Two electrons in a tilted lattice of five wells, in one dimension

Two electrons (ħ = m = 1) move in the continuum between hard walls at x = ±5, in the potential v(x) = −cos(πx) + 0.05x. They have the softened Coulomb repulsion w(r) = 1/√(r² + 1). E is the lowest singlet, and E′ the lowest triplet.

Bounds, including those on w, one-electron levels and Onsager's cost, are rounded outwards (lower ones down, upper ones up). Tabulated gaps come from the printed numbers.

The lowest one-electron levels are:
orbital | free wavenumber | energy to first order in v | certified at least
1 | (1/10)π | 0.049 + 0 | −0.106
2 | (1/5)π | 0.197 + 0 | 0.086
3 | (3/10)π | 0.444 + 0 | 0.295
4 | (2/5)π | 0.790 + 0 | 0.516
Dropping w gives E ≥ −2 × 0.106 = −0.212, and w ≥ w(10) ≥ 0.099 raises that to −0.113.

Onsager: w is positive definite, so the two electrons with countercharges 0.9 and 0.7 at −2.75 and 1.5 have energy ≥ 0, self-terms included. In place of their repulsion, v gains 0.9w(|x + 2.75|) + 0.7w(|x − 1.5|), at a cost of ½(2 + 0.9² + 0.7²)w(0) + 0.63w(4.25) ≤ 1.795. The new levels give E ≥ 2 × 0.702 − 1.795 = −0.391, worse than dropping w.

A preliminary trial state gives E ≤ 0.24. Bazley's inequality w ≥ P[P(w + c)⁻¹P]⁻¹P − c holds for any projection P and shift c > 0. If P keeps the orbital products with energy under the cutoff 0.24 + c, all others stay at or above 0.24, and a finite matrix gives the bound. For the orbitals (1,1) alone, ⟨w⟩ ≈ 0.611 would become 1/0.9505 − 0.5 ≈ 0.552 at c = 0.5. The cutoff 0.74 keeps nine singlets and gives 0.235. The final trial state's main configurations in the first eight orbitals have these uncertified weights.
orbitals | energy | in that matrix's lowest state | in the final trial state
(1,1) | −2 × 0.106 = −0.212 | 0.5213 | 0.5176
(1,2) | −0.106 + 0.086 = −0.020 | 0.2110 | 0.2123
(2,2) | 2 × 0.086 = 0.172 | 0.1356 | 0.1365
(1,3) | −0.106 + 0.295 = 0.189 | 0.1297 | 0.1309
(2,3) | 0.086 + 0.295 = 0.381 | 0.0019 | 0.0020
(1,4) | −0.106 + 0.516 = 0.410 | 0.0003 | 0.0003
all others | – | 0.0002 | 0.0004

Rayleigh–Ritz gives upper bounds, and gaps are relative to w's effect, 0.447.
c | cutoff | states | lower | upper | gap | time
0.5 | 0.74 | 9 | 0.23505 | 0.23575 | 0.16% | 20 ms
3 | 3.24 | 25 | 0.235453 | 0.235531 | 0.017% | 20 ms
10 | 10.24 | 80 | 0.2354743 | 0.2354757 | 0.00031% | 30 ms
So 0.2354743 ≤ E ≤ 0.2354757. Even without w, the enclosures of the orbital energies would leave a gap of 5.4×10⁻⁷. The trial state has ⟨w⟩ ≈ 0.299 and largest natural occupations 1.558, 0.429, 0.013, under 0.001.

The same method encloses the other state.
state | bound without w | main orbitals and weight | lower | upper | minus E
lowest triplet | −0.020 | (1,2), 91% | 0.2577387 | 0.2577396 | [0.0222630, 0.0222653]

Other repulsions give:
w | E | E′ − E
0.1/√(r² + 1) | [−0.15129, −0.15128] | [0.16280, 0.16282]
0.25/√(r² + 1) | [−0.06736, −0.06735] | [0.12365, 0.12368]
0.5/√(r² + 1) | [0.05480, 0.05481] | [0.07250, 0.07252]
1.5/√(r² + 1) | [0.36877, 0.36878] | [0.00746, 0.00748]